Delsarte–Yudin bounds for 18 particles on the sphere S¹¹ with the Yukawa repulsion exp(−2r)/r

N = 18 classical particles lie on the unit sphere in ℝ¹², and r is the chord between two. The energy E sums exp(−2r)/r over all 153 pairs, and E₀ is its minimum.

Bounds are rounded outwards (lower ones down, upper ones up). Gaps come from the printed bounds.

Write exp(−2r)/r as f(t), with t = x·y = 1 − r²/2. The zonal polynomials of S¹¹ are P₁ = t, P₂ = (12t² − 1)/11, P₃ = (14t³ − 3t)/11, P₄ = (224t⁴ − 84t² + 3)/143, … By the addition theorem, each structure factor S_k = 1 + (1/9) Σ_pairs P_k(t) is a sum of squares. For h = Σ c_k P_k,
E = 162 c₀ − 9 h(1) + Σ_pairs (f − h) + 9 Σ_(k≥1) c_k S_k,
so E₀ ≥ 162 c₀ − 9 h(1) if h ≤ f and c₁, c₂, … ≥ 0.

Where should h touch f? The uniform moments are ⟨t^j⟩ = 0, 1/12, 0, … If S₁ to S_m vanished, a particle's 17 partners would have Σ t^j = 18⟨t^j⟩ − 1 = −1, 1/2, −1, … up to j = m. Rule m, the Gauss or Radau quadrature for these sums, puts w partners at each root t of a polynomial. As f's derivatives are nonnegative, its Hermite interpolant there is an h ≤ f. Each has c_k ≥ 0, and proves E₀ ≥ 9 Σ w f. The last column is the rule's own 1 + Σ w P_(m+1)(t), which no real configuration can make negative. All entries are calculated from the unrounded t and w.
m | polynomial | t (w) | f(t) | lower bound | S_(m+1)
1 | 17t + 1 | −1/17 (17) | 0.03742 | 5.725 | −0.48
2 | (t + 1)(32t + 1) | −1 (0.48), −1/32 (16.52) | 0.009158, 0.03939 | 5.8950 | 0.66
At m = 3, 10t² + 22t + 1 has a root outside (−1, 1). Rule 2 has S₄ = 1.8, S₅ = 0.46, S₆ = 1.4, S₇ = 0.54, S₈ = 1.5, and nothing negative up to k = 14, so by duality those degrees add nothing.

For an explicit h of degree 2, round the nodes to −1, 0, 0 (doubled where h is tangent). Calculated unrounded and shown to 6 decimals, f's divided differences are
order 0: 0.009158, 0.041794, 0.041794
order 1: 0.032636, 0.080003
order 2: 0.047367
h = 0.009158 + 0.032636(t + 1) + 0.047367(t + 1)t
= 0.041794 + 0.080003t + 0.047367t²
= 0.045741 + 0.080003 P₁ + 0.043419 P₂.
Here f − h = (t + 1)t² f⁽³⁾(ξ)/6 ≥ 0, h(1) = 0.169163 and E₀ ≥ 5.887.

The best of 1000 numerical descents has, numerically, 2 kinds of site (10 + 8). Its pairs lie at t = −1 (×5), −1/7 (×28), 0 (×120), where f = 0.009158, 0.03216, 0.04179. Its verified energy gives 5.8950 ≤ E₀ ≤ 5.9616. Random positions average 8.168, so the correlation energy (the amount that the upper bound saves) is 2.206. Relative to the correlation energy, the gap is 11% at degree 1 and 3.0% at 2.

Of the remaining gap of 0.0666, Σ (f − h) supplies 28.9% (all shares are uncertified, and from unrounded values). Here the trial's pairs are assigned to the relaxed optimum's nearest shell in t:
r | partners, relaxed | partners, trial | share of gap
1.436 | 16.5 | 16.44 | 28.9%
2.000 | 0.48 | 0.56 | under 0.1%
The S_k supply 71.1%. Forbidding P_k at degree 2 adds the last column to the relative gap. A 0 means zero within the solvers' tolerance.
k | c_k | relaxed S_k | trial S_k | share of gap | loss
1 | 0.0767 | 0 | 0 | 0% | 204%
2 | 0.0404 | 0 | 0.13 | 71.1% | 7.7%

No slack term can exceed the gap, so a ground state has every r ≥ 0.93 (by interval bounds on the last f − h; the trial's least is 1.414) and S₁ ≤ 0.0666/(9c₁) ≤ 0.097, or |Σx| ≤ 1.4.